Casimir inequalities for a spin-½ Heisenberg strip with two sites, one pentagon and one hexagon per cell

Each cell n ∈ ℤ has spins aₙ and bₙ of length ½ (ħ = 1), and

H = Σₙ [aₙ·bₙ + bₙ·aₙ₊₁ + 2 aₙ·aₙ₊₂].

Bound the ground-state energy per cell, e, in exact rationals by adding angular momenta.

Bounds and percentage ranges are rounded outwards (lower ends down, upper ends up), but a fraction's decimal after ≈ is rounded to the nearest. The gap and percentages come from the printed bounds.

Averaged over n, let x = ⟨aₙ·bₙ + bₙ·aₙ₊₁⟩/2 and y = ⟨aₙ·aₙ₊₂⟩, so that e = 2x + 2y. A block here is two groups of spins, with one coupling inside each and one between them. The pairs in a group of total length A add up to [A(A + 1) − Σs(s + 1)]/2, and groups of lengths A ≥ B have a scalar product in [−B(A + 1), AB]. A block's lowest level, averaged over its images under the lattice's symmetries, is a linear inequality on the means, and a linear program combines these.

Single bonds give x ≥ −3/4 and y ≥ −3/4, so e ≥ −3/2 − 3/2 = −3.

Blocks of three spins:
- a₁·(b₁ + a₃) ≥ −½×(1 + 1), so x + y ≥ −1 (the last optimum had −3/2).
Then e = 2(x + y) ≥ −2. An optimal point is x = −1/2, y = −1/2.

Blocks of four spins:
- a₃·(a₁ + b₂ + b₃) ≥ −½×(3/2 + 1), so 2x + y ≥ −5/4 (was −3/2).
- a₃·(a₁ + b₂ + a₅) ≥ −½×(3/2 + 1), so x + 2y ≥ −5/4 (was −3/2).
Then e = (2/3)(2x + y) + (2/3)(x + 2y) ≥ −5/6 − 5/6 = −5/3 ≈ −1.6667. An optimal point is x = −5/12, y = −5/12.

Blocks of five spins:
- a₃·(a₁ + b₂ + b₃ + a₅) ≥ −½×(2 + 1), so x + y ≥ −3/4 (was −5/6).
Then e = 2(x + y) ≥ −3/2 = −1.5. An optimal point is x = −1/2, y = −1/4. Such blocks of six gain nothing in x and y alone.

Bring in the uncoupled p = ⟨bₙ·bₙ₊₁⟩, q = ⟨aₙ·bₙ₊₁ + bₙ·aₙ₊₂⟩/2, r = ⟨aₙ·bₙ₊₂ + bₙ·aₙ₊₃⟩/2 and t = ⟨aₙ·aₙ₊₄⟩, which must cancel in the end:
- With a₁ + b₂ + b₃ + a₅ of length 0, 1 or 2, 4 a₃·(a₁ + b₂ + b₃ + a₅) + a₁·b₂ + a₁·b₃ + a₁·a₅ + b₂·b₃ + b₂·a₅ + b₃·a₅ is at least 0 − 3/2 = −3/2, −4 − 1/2 = −9/2 or −6 + 3/2 = −9/2, so 8x + 8y + p + 2q + 2r + t ≥ −9/2.
- With a₁ + b₁ of length 0 or 1, −2 b₂·(a₁ + b₁) + a₁·b₁ is at least 0 − 3/4 = −3/4 or −1 + 1/4 = −3/4, so x − 2p − 2q ≥ −3/4.
- a₃·(a₁ + a₅) ≥ −½×(1 + 1), so y ≥ −1/2.
- With b₂ + b₃ of length 0 or 1, −2 a₁·(b₂ + b₃) + b₂·b₃ is at least 0 − 3/4 = −3/4 or −1 + 1/4 = −3/4, so p − 2q − 2r ≥ −3/4.
- With a₁ + b₂ of length 0 or 1, −2 a₅·(a₁ + b₂) + a₁·b₂ is at least 0 − 3/4 = −3/4 or −1 + 1/4 = −3/4, so q − 2r − 2t ≥ −3/4.
Then e = (8/35)(8x + 8y + p + 2q + 2r + t) + (6/35)(x − 2p − 2q) + (6/35)y + (4/35)(p − 2q − 2r) + (4/35)(q − 2r − 2t) ≥ −36/35 − 9/70 − 3/35 − 3/35 − 3/35 = −99/70 ≈ −1.4143. An optimal point is x = −29/140, y = −1/2, p = 11/140, q = 27/140, r = 31/140, t = 1/4.

All two-group blocks of up to six among nine consecutive spins (ordered a₁, b₁, a₂, …), with 12 unknowns, give e ≥ −1.4089 from 8 inequalities, a separate certificate that is not printed. The uncoupled p, q, r and t were picked with hindsight, by trying subsets of the means in this program's certificate.

From above, take products of blocks in which two groups at full length are coupled to their least total spin. The projection theorem gives the moments, and a bond between blocks has their product. Periods of 1, 2, 3 and 4 cells were searched.
- Single spins, repeated every four cells: point a₁, a₂, b₃, b₄ up and b₁, b₂, a₃, a₄ down. Then x = (−6×1/4 + 2×1/4)/8 = −1/8 and y = −1/4, so e ≤ −3/4 = −0.75.
- Pairs, repeated every four cells: couple a₂ with a₄ to a singlet, so that ⟨a₂·a₄⟩ = −3/4; point a₁, b₂, b₃ up and b₁, a₃, b₄ down. Then x = (−4×1/4 + 4×0)/8 = −1/8 and y = (−2×1/4 − 3/4 + 0)/4 = −5/16, so e ≤ −7/8 = −0.875.
- Up to five spins, repeated every four cells: couple a₁ + b₃ (spin 1) with b₁ + a₃ (spin 1) to a singlet, so that, for example, ⟨a₁·b₁⟩ = −1/2; likewise a₂ + b₄ with b₂ + a₄. Then x = (−4×1/2 + 4×0)/8 = −1/4 and y = (−2×1/2 + 2×0)/4 = −1/4, so e ≤ −1.

Numerically, locally translation-invariant density matrices on 10 spins certify e ≥ −1.339 (0.4 s for the best cluster tried), and a matrix-product state of bond dimension 32 certifies e ≤ −1.246 (1 s). The gap between the rational bounds −1.4089 (from all two-group blocks) and −1 is 0.409, about 33% of |e| ≈ 1.246. By the numerical bounds, the rational lower bound's own error is 17 to 40% of that gap.

The matrix-product state has x = −0.2581, y = −0.3652, p = 0.0110, q = 0.1406, r = 0.1556 and t = 0.1613 (uncertified). Its excess over −99/70, which includes its own error, is the sum of each inequality's slack times its multiplier:

inequality | slack | multiplier | product
8x + 8y + p + 2q + 2r + t ≥ −9/2 | 0.2783 | 8/35 | 0.0636
x − 2p − 2q ≥ −3/4 | 0.1887 | 6/35 | 0.0323
y ≥ −1/2 | 0.1348 | 6/35 | 0.0231
p − 2q − 2r ≥ −3/4 | 0.1686 | 4/35 | 0.0193
q − 2r − 2t ≥ −3/4 | 0.2568 | 4/35 | 0.0293

These products, from the rounded means, add up to 0.1676.

With coupling J on the y bonds, e = 2x + Jy. Keep to coupled pairs. Other blocks then matter too:
- b₁·(a₁ + a₂) ≥ −½×(1 + 1), so x ≥ −1/2.

J | optimal x, y | e ≥
0 to 2 | −1/2, −1/4 | −1 − (1/4)J
2 to 4 | −1/4, −1/2 | −1/2 − (1/2)J